Bazley's bounds for two particles on a 3-sphere, with Rydberg-dressed repulsion

Two spin-½ fermions on the surface of a 3-sphere in ℝ⁴ have H = −½(∇₁² + ∇₂²) + V, with V = 5/(1 + r⁶) along the chord r, for unit radius. E is the lowest level of symmetry ¹S, whose states are functions of r alone.

Bounds are rounded outwards (lower ones down, upper ones up). Gaps come from the printed numbers.

Write the state as f(r) times the free state with orbital momenta 0 and 0. On f, H = K + V, and means ⟨…⟩ have the weight r²(4 − r²)^(1/2) on [0, 2]. Here Krᵏ = ¼k(k + 4) rᵏ − k(k + 1) rᵏ⁻², so Kr² = −6 + 3r². ⟨Krᵏ⟩ = 0 gives ⟨r²⟩ = 2, ⟨r⁴⟩ = 5, ⟨r⁶⟩ = 14, ⟨r⁸⟩ = 42 and ⟨r¹⁰⟩ = 132.

K has eigenfunctions f₀ = 1 and f₁ = 1 − (1/2)r², at 0 and 3, and ⟨f₁²⟩ = ⟨1 − r² + (1/4)r⁴⟩ = 1 − 2 + 5/4 = 1/4. If P projects on the first n, Schwarz's inequality gives Bazley's V ≥ P(PV⁻¹P)⁻¹P. K plus this smaller operator is an n × n matrix with all other levels untouched, so its levels are lower bounds. V⁻¹ = (1 + r⁶)/5 needs
⟨f₀|1 + r⁶|f₀⟩ = ⟨1 + r⁶⟩ = 1 + 14 = 15
⟨f₀|1 + r⁶|f₁⟩ = ⟨1 − (1/2)r² + r⁶ − (1/2)r⁸⟩ = 1 − 1 + 14 − 21 = −7
⟨f₁|1 + r⁶|f₁⟩ = ⟨1 − r² + (1/4)r⁴ + r⁶ − r⁸ + (1/4)r¹⁰⟩ = 21/4.
Normalized, V⁻¹ ≈ [[3.000, −2.800], [−2.800, 4.200]], which is inverted before rounding.
n = 1 gives the level 5/15 ≈ 0.333 < 3, so E ≥ 0.333.
For n = 2, inverting and adding K gives [[0.8824, 0.5882], [0.5882, 3.6303]], with lowest eigenvalue 2.25635 − √(1.37395² + 0.5882²) ≈ 0.762 < 8, so E ≥ 0.761.

Rayleigh–Ritz in the same functions gives upper bounds. Here are the bounds on E, with gaps relative to V's shift of this level, about 0.863.
n | lower | upper | gap
1 | 0.333 | 1.279 | 110%
2 | 0.761 | 0.870 | 13%
4 | 0.8548 | 0.8639 | 1.1%
8 | 0.86308 | 0.86322 | 0.016%
16 | 0.863209005 | 0.863209026 | 2.4×10⁻⁶%
32 | 0.86320902569 | 0.86320902570 | 1.2×10⁻⁹%
Altogether 0.86320902569 ≤ E ≤ 0.86320902570.